Enclosing the natural occupation numbers of diazirine

Diazirine, CH₂N₂, has the SMILES C1N=N1, whose order numbers its heavy atoms. The conformer taken has these (x, y, z) in Å and their images under x → −x and y → −y: C1 (0, 0, 0.32), N2 (0, −0.61, −1.03), H on C1 (−0.93, 0, 0.87). Ĥ is the Coulomb Hamiltonian of 16 electrons (6 more are frozen) in 11 orbitals: 3a₁² 4a₁² 2b₂² 1b₁² 5a₁² 6a₁² 2b₁² 3b₂² of Hartree–Fock (RHF) in cc-pVDZ, and the lowest 3 of the 6 virtual combinations closest to the STO-3G space. Its rounded integrals define a finite-basis problem, not the continuum one. Energies are in mEh, with totals counted from E(RHF) = −147.847 Eh. The Fock levels are 3a₁ −1476, 4a₁ −922 (43% on C1), 2b₂ −845, 1b₁ −683 (42% on C1), 5a₁ −661, 6a₁ −579, 2b₁ −488, 3b₂ −405 (42% on C1), 1a₂ 192, 4b₂ 376 (44% on C1) and 7a₁ 537 (58% on C1). Percentages are uncertified weights of orbitals on atoms and, below, of vectors in excitations i → a of the RHF determinant (only the largest are listed).

ψ is the lowest of 2361 ¹A₁ states (in C₂v), and n₁ ≥ … ≥ n₁₁ are the eigenvalues of its spin-summed one-electron density matrix. Given sharp floors L under its energy and β under the next level, bound them from the energies E and occupations of trial states φ: the normalized Møller–Plesset wavefunctions through a given order. Bounds are rounded outwards. Widths are taken from the printed bounds; other table entries, intermediate steps and diagnostics use unrounded values.

As an exception, sums of occupations come from their rounded bounds. The margin (±) from Weyl's inequality is rounded up.

The second ¹A₁ level (51% 3b₂² → 1a₂²), rounded down, is β = 385. A verified Cholesky factorization of Ĥ − β plus a rank-one term proves that only ψ lies below it (this step needs the whole matrix, and is not timed below). A converged Temple bound gives L ≈ −110.102. By Eckart, the angle between φ and ψ has sin²θ ≤ (E − L)/(β − L). Half of any orbital's occupation is a probability, sin²α, and no measurement separates two states by more than their angle, so α moves by at most θ. By min–max this holds for each n_k.

Order 2 lies 2.2296 above L, so θ ≤ arcsin √(2.2296/495.102) ≈ 0.06716. Its n₉ = 0.0704 has α = 0.1887, so ψ's lies between 2 sin²(0.1887 − θ) and 2 sin²(0.1887 + θ), in [0.029, 0.129]. Its n₈ = 1.9370 has α = 1.3924, so ψ's lies between 2 sin²(1.3924 − θ) and 2 sin²(1.3924 + θ), in [1.881, 1.976]. Weyl's inequality with the trace distance gives only n₉ = 0.0704 ± 0.135, which does not even prove it positive. The last column divides by the uncertified true n₉ = 0.0900.
φ | dimension | ms to find φ | E − L | θ ≤ | true θ (uncertified) | n₈ of φ | of ψ | n₉ of φ | of ψ | width/n₉
RHF | 1 | <0.1 | 110 | 0.492 | 0.29 | 2 | [1.555, 2] | 0 | [0, 0.445] | 4.9
order 1 | 95 | 4 | 11.9 | 0.156 | 0.10 | 1.9626 | [1.833, 2] | 0.0423 | [0, 0.177] | 2.0
order 2 | 1277 | 7 | 2.23 | 0.0672 | 0.046 | 1.9370 | [1.881, 1.976] | 0.0704 | [0.029, 0.129] | 1.1
order 3 | 2361 | 9 | 0.495 | 0.0317 | 0.022 | 1.9266 | [1.901, 1.949] | 0.0815 | [0.058, 0.109] | 0.57
order 4 | 2361 | 11 | 0.112 | 0.0151 | 0.011 | 1.9223 | [1.910, 1.934] | 0.0861 | [0.074, 0.099] | 0.28
order 6 | 2361 | 16 | 0.00606 | 0.00350 | 0.0025 | 1.9193 | [1.9164, 1.9220] | 0.0892 | [0.0863, 0.0921] | 0.064
order 8 | 2361 | 21 | 0.000332 | 0.000819 | 0.00059 | 1.9185 | [1.9178, 1.9192] | 0.0899 | [0.0892, 0.0906] | 0.016

With order 8's θ ≤ 0.000819:
occupation | φ's natural orbital | in φ | α | in ψ
n₁ | 64% 3a₁ | 1.99922 | 1.55109 | [1.99915, 1.99929]
n₂ | 73% 1b₁ | 1.99921 | 1.55093 | [1.99914, 1.99928]
n₃ | 37% 4a₁ | 1.99819 | 1.54071 | [1.99809, 1.99829]
n₄ | 73% 6a₁ | 1.99619 | 1.52712 | [1.99604, 1.99633]
n₅ | 94% 2b₂ | 1.99167 | 1.50620 | [1.99145, 1.99188]
n₆ | 57% 5a₁ | 1.97226 | 1.45275 | [1.97187, 1.97265]
n₇ | 94% 3b₂ | 1.95364 | 1.41796 | [1.95314, 1.95414]
n₈ | 73% 2b₁ | 1.91853 | 1.36757 | [1.9178, 1.9192]
n₉ | 100% 1a₂ | 0.08988 | 0.21361 | [0.0892, 0.0906]
n₁₀ | 100% 4b₂ | 0.05711 | 0.16979 | [0.0565, 0.0577]
n₁₁ | 100% 7a₁ | 0.02410 | 0.11000 | [0.02374, 0.02446]

The weak occupations, from n₉ on, add up to [0.1694, 0.1728], while 16 less the others gives [0.1689, 0.1734]. Between 0.02 and 1.98, a common rule for choosing active orbitals, lie n₆ to n₁₁, and provably no others. Lowering L by 0.1 would widen n₉ to [0.078, 0.103], by 1 to [0.056, 0.131] and by 10 to [0.010, 0.242].